Second-order bounds on the dipole moment μ_z of chlorosilane

Chlorosilane, H₃SiCl, has Si–Cl in that order along the threefold axis z, and one H in the yz plane. It has Si–H = 1.49 Å, Si–Cl = 2.08 Å and ∠HSiCl = 109°. Ĥ is the Coulomb Hamiltonian of 14 electrons (20 more are frozen) in 9 orbitals: 7a₁² 8a₁² 3e⁴ 9a₁² 4e⁴ of Hartree–Fock (RHF) in cc-pVDZ, and the lowest 2 of the 4 virtual combinations closest to the STO-3G space. Its rounded integrals define a finite-basis problem, not the continuum one. Energies are in Eh, with totals counted from E(RHF) = −750.222 Eh. The Fock levels are 7a₁ −1.095 (90% on Cl), 8a₁ −0.733 (50% on Si), 3e −0.527 (41% on H), 9a₁ −0.526 (67% on Cl), 4e −0.450 (71% on Cl), 10a₁ 0.288 (67% on Si) and 11a₁ 0.426 (54% on Si). Percentages are uncertified weights of orbitals on sets of like atoms and, below, of vectors in excitations i → a of the RHF determinant (only the largest are listed).

ψ is the lowest of 302 ¹A′ states (in Cs), and A is the dipole moment μ_z, Σqz over all charges q, about the centre of nuclear charge (in D). Operators are projected on these states. Enclose ⟨A⟩ in ψ with a width quadratic in the error of the trial states φ: Ritz vectors in the Hartree–Fock determinant's Krylov spaces. A sharp floor under the second level may be used. Bounds are rounded outwards. Widths are taken from the printed bounds; other table entries, intermediate steps and diagnostics use unrounded values.

As exceptions, shares of the width and ratios quoted in the text come from the printed numbers. The bound s on the sine of φ's angle to ψ is rounded up.

The one-electron matrix of A has the rounded eigenvalues −7.59, −4.88 (×2), −2.92, 2.19, 6.48 (×2), 7.25, 7.82, and the frozen electrons add −4.11. Filling the unrounded ones from either end with 7 pairs gives A₋ = −14.4 ≤ A ≤ A₊ = 40.8. The second ¹A′ level (90% 4e → 10a₁), rounded down, is β = 0.400. A verified Cholesky factorization of Ĥ − β plus a rank-one term proves that only ψ lies below it (this step needs the whole matrix, and is not timed below). Let E and a be the means in φ, r = (Ĥ − E)φ, σ = ‖r‖ and f = (A − a)φ. By Temple and Eckart, the sine of φ's angle to ψ is at most s = σ/√(σ² + (β − E)²).

For x ⊥ φ, subtracting [Ĥ, |x⟩⟨φ| − |φ⟩⟨x|] from A leaves ⟨A⟩ unchanged since ψ is an eigenstate (the hypervirial theorem). In φ, the mean becomes a′ = a − 2⟨r, x⟩ and the spread ρ = ‖f − Kx‖, where K is Ĥ − E projected off φ. Splitting ψ along and across φ then puts ⟨A⟩ between a′ ∓ 2sρ + s²(A∓ − a′ ∓ 2σ‖x‖), and solving Kx ≈ f removes the term linear in s.

Krylov 4 has E = −0.0153 and σ = 0.008156, so s = 0.008156/√(0.008156² + 0.4153²) ≈ 0.0197. It has a = −1.6073, ‖f‖ = 5.030 and ⟨r, f⟩ = −0.0170. On f, K has mean 0.57137 and root mean square 0.57534, so the best multiple is x = (0.57137/0.57534²) f = 1.73 f, with ρ = 5.030×√(1 − (0.57137/0.57534)²) ≈ 0.590. With x minimizing ρ among m vectors f, Kf, …:
m | ms | ρ | ‖x‖ | a′ | 2sρ | lower | upper
0 | – | 5.03 | 0 | −1.6073 | 0.198 | −1.81 | −1.39
1 | 0.4 | 0.590 | 8.68 | −1.5486 | 0.0232 | −1.577 | −1.509
2 | 2 | 0.292 | 8.83 | −1.5468 | 0.0115 | −1.564 | −1.518
4 | 3 | 0.0611 | 8.89 | −1.5468 | 0.00240 | −1.555 | −1.527
8 | 4 | 0.00263 | 8.89 | −1.5466 | 0.000103 | −1.552 | −1.530
16 | 6 | 4.69×10⁻⁶ | 8.89 | −1.5466 | 1.84×10⁻⁷ | −1.552 | −1.530

At m = 8 the bounds are −1.5466 − 0.000103 − 0.000386×(12.85 + 0.15) and −1.5466 + 0.000103 + 0.000386×(42.35 + 0.15). The two terms in ρ are then 0.94% of the width, against 94% at m = 0. The last x is 95% 9a₁ → 10a₁, and its largest contribution to a′ − a is 0.061 (9a₁ → 10a₁).

Diagonalization gives −1.54640, from which these errors are counted. Each row uses the first m within 15% of its best width, and the last column divides its width by 0.165, the distance from RHF's −1.711 to the uncertified true −1.546 (A₋ or A₊ marks a bound no better than that):
φ | dimension | σ | s | error of a | of the last a′ | width at m = 0 | m used | lower | upper | relative width
RHF | 1 | 0.150 | 0.352 | −0.16 | −0.031 | 15 | 2 | −4.0 | 4.4 | 51
Krylov 2 | 2 | 0.0383 | 0.0920 | −0.13 | −0.0026 | 2.5 | 4 | −1.68 | −1.17 | 3.1
Krylov 4 | 4 | 0.00816 | 0.0197 | −0.061 | −0.00023 | 0.42 | 8 | −1.552 | −1.530 | 0.13
Krylov 6 | 6 | 0.00237 | 0.00571 | −0.015 | −2.1×10⁻⁵ | 0.12 | 8 | −1.5469 | −1.5450 | 0.012
Krylov 8 | 8 | 0.000616 | 0.00149 | −0.0033 | −5.0×10⁻⁷ | 0.031 | 8 | −1.54644 | −1.54629 | 0.00091

From Krylov 2 to Krylov 8, s falls 62-fold, the plain width 81-fold and the corrected one 3400-fold. The RHF value, −1.710861, is first excluded by Krylov 2, and Krylov 8 proves that correlation in this space raises ⟨A⟩ by 0.16442 to 0.16458 D. ⟨A⟩ is negative, as Krylov 2 is the first to prove. Of the uncertified shift, 0.165, changes of occupation (chiefly 8a₁ −0.004, 3e −0.004, 9a₁ −0.010, 10a₁ +0.013 and 11a₁ +0.009) supply 0.081. The other 0.084 is off-diagonal, A_pq times the density matrix, with its largest terms from 9a₁–10a₁ (2×3.67×0.0158 ≈ 0.12) and 3e–4e (4×5.22×(−0.00154) ≈ −0.032).

Changing Si–Cl from 2.08 Å, with new orbitals, Krylov 8 gives:
Si–Cl | RHF | range | s | m | ρ | a′ | lower | upper
1.80 Å | −0.21 | [−12, 37.8] | 0.00056 | 16 | 9.5×10⁻⁷ | −0.143964 | −0.143968 | −0.143952
2.40 Å | −3.35 | [−16.7, 44.6] | 0.0052 | 8 | 0.0064 | −2.9476 | −2.9481 | −2.9462
2.80 Å | −5.33 | [−19.1, 49.8] | 0.017 | 8 | 0.018 | −4.353 | −4.358 | −4.337
3.30 Å | −7.72 | [−21.6, 56.8] | 0.050 | 8 | 0.062 | −5.53 | −5.59 | −5.37

So ⟨A⟩ falls at each step from 1.80 Å to 3.30 Å.